The order of the low levels of two electrons on charges 1, 1 and 1/2 (equilateral triangle, R = 3 bohr)

Two electrons move in the continuum around fixed point charges: X(1), X(2) and X(3) form an equilateral triangle of side R, where R = 3. In atomic units Ĥ = h₁ + h₂ + 1/r₁₂, with h = −∇²/2 − 1/r_X(1) − 1/r_X(2) − (1/2)/r_X(3). Energies omit the Coulomb energy among the centres, 2·(1/2)/3 + 1/3 ≈ 0.667. The point group is C2v, with X(1) at (0, 1.50, −0.52), X(2) at (0, −1.50, −0.52) and X(3) at (0, 0, 2.08). Levels are numbered 1¹A₁, 2¹A₁, … in each sector. How much of their order can be proved?

Bounds are rounded outwards (lower ones down, upper ones up). Gaps come from the printed numbers.

The states of h below −0.155 are counted by the eigenvalues above 1 of its Birman–Schwinger kernel. Expanding that in 1518 Sturmians, with a bound on the rest, shows that eigenvalue number 30 is at most 0.957, so there are only 29: 12×a₁ + 7×b₂ + 7×b₁ + 3×a₂. Gaussian orbitals |i⟩ approximate those, and 3×a₁ + 2×b₂ + a₂ + 2×b₁ more allow for correlation. Bounds on their residuals prove h ≥ Σ eᵢ|i⟩⟨i| − 0.155(1 − P), where P projects on all 37. These are the main ones used below, with their radius about the centre of charge, their mean inverse distance from each kind of centre (which shows where they sit) and their e:

orbital | √⟨r²⟩ | ⟨1/r_X(1)⟩ | ⟨1/r_X(3)⟩ | e
1a₁ | 1.94 | 0.68 | 0.39 | −1.0956
1b₂ | 2.33 | 0.72 | 0.33 | −0.8624
2a₁ | 2.89 | 0.37 | 0.65 | −0.6380
1b₁ | 3.27 | 0.35 | 0.31 | −0.5302
3a₁ | 4.6 | 0.29 | 0.24 | −0.4324
2b₂ | 4.6 | 0.28 | 0.29 | −0.3706

Without repulsion a configuration has its bare energy, the sum of its e. A state with an electron outside P is only known to lie above −1.0956 − 0.155 = −1.2506, a ceiling on every bound from these orbitals. Bazley's projection restores part of the repulsion: by Cauchy–Schwarz, 1/r₁₂ is at least the operator that is (Q r₁₂ Q)⁻¹ on a set Q of configurations and 0 elsewhere, so that replacement lowers every level. Here Q holds all 1369 products, and the true Ĥ in the same space gives upper bounds (23 s). Each gap is relative to the level's distance below the one-electron ion at −1.095.

level | leading configuration (uncertified) | its bare energy | lower | upper | gap
1¹A₁ | (1a₁)² 88% | −1.0956 − 1.0956 = −2.1912 | −1.759 | −1.746 | 2.0%
1³B₂ | 1a₁ 1b₂ 97% | −1.0956 − 0.8624 = −1.9580 | −1.645 | −1.639 | 1.1%
1³A₁ | 1a₁ 2a₁ 94% | −1.0956 − 0.6380 = −1.7336 | −1.442 | −1.434 | 2.4%
1¹B₂ | 1a₁ 1b₂ 78% | −1.0956 − 0.8624 = −1.9580 | −1.441 | −1.416 | 7.8%
2¹A₁ | 1a₁ 2a₁ 74% | −1.0956 − 0.6380 = −1.7336 | −1.405 | −1.391 | 4.7%
1³B₁ | 1a₁ 1b₁ 89% | −1.0956 − 0.5302 = −1.6258 | −1.348 | −1.343 | 2.0%
1¹B₁ | 1a₁ 1b₁ 76% | −1.0956 − 0.5302 = −1.6258 | −1.319 | −1.312 | 3.2%
2³A₁ | 1a₁ 3a₁ 86% | −1.0956 − 0.4324 = −1.5280 | −1.309 | −1.304 | 2.4%
3¹A₁ | (1b₂)² 33% | −0.8624 − 0.8624 = −1.7248 | −1.309 | −1.296 | 6.5%
4¹A₁ | 1a₁ 3a₁ 44% | −1.0956 − 0.4324 = −1.5280 | −1.289 | −1.278 | 6.0%
2¹B₂ | 1a₁ 2b₂ 62% | −1.0956 − 0.3706 = −1.4662 | −1.266 | −1.261 | 3.0%
2³B₂ | 1a₁ 2b₂ 61% | −1.0956 − 0.3706 = −1.4662 | −1.262 | −1.258 | 2.5%

The same calculation puts every other level at −1.251 or above, so exactly 7·1 + 5·3 = 22 states lie lower, counting each level's spin and spatial degeneracy. The proved order is 1¹A₁ < 1³B₂ < {1³A₁, 1¹B₂} < 2¹A₁ < 1³B₁ < 1¹B₁ < {2³A₁, 3¹A₁} < 4¹A₁ < {2¹B₂, 2³B₂}, with overlapping enclosures in braces.

Separate Temple–Lehmann bounds with correlated Gaussians narrow 1¹A₁ to [−1.74864593, −1.74864203], 1³B₂ to [−1.64012098, −1.64011883] and 1³A₁ to [−1.4363528, −1.4363094].

Where one configuration makes up at least half of both a triplet and a singlet of the same symmetry, the best of these enclosures test Hund's rule. The means are those of the pure configuration in each spin:

configuration | levels | ⟨r₁₂⟩ | ⟨1/r₁₂⟩ | singlet − triplet | lower level
1a₁ 1b₂ | 1³B₂, 1¹B₂ | 3.39, 2.03 | 0.332, 0.666 | [0.19911883, 0.22412098] | triplet
1a₁ 2a₁ | 1³A₁, 2¹A₁ | 3.59, 3.07 | 0.319, 0.421 | [0.0313094, 0.0453528] | triplet
1a₁ 1b₁ | 1³B₁, 1¹B₁ | 3.73, 3.31 | 0.312, 0.388 | [0.024, 0.036] | triplet
1a₁ 2b₂ | 2³B₂, 2¹B₂ | 4.77, 4.73 | 0.249, 0.277 | [−0.008, 0.001] | undecided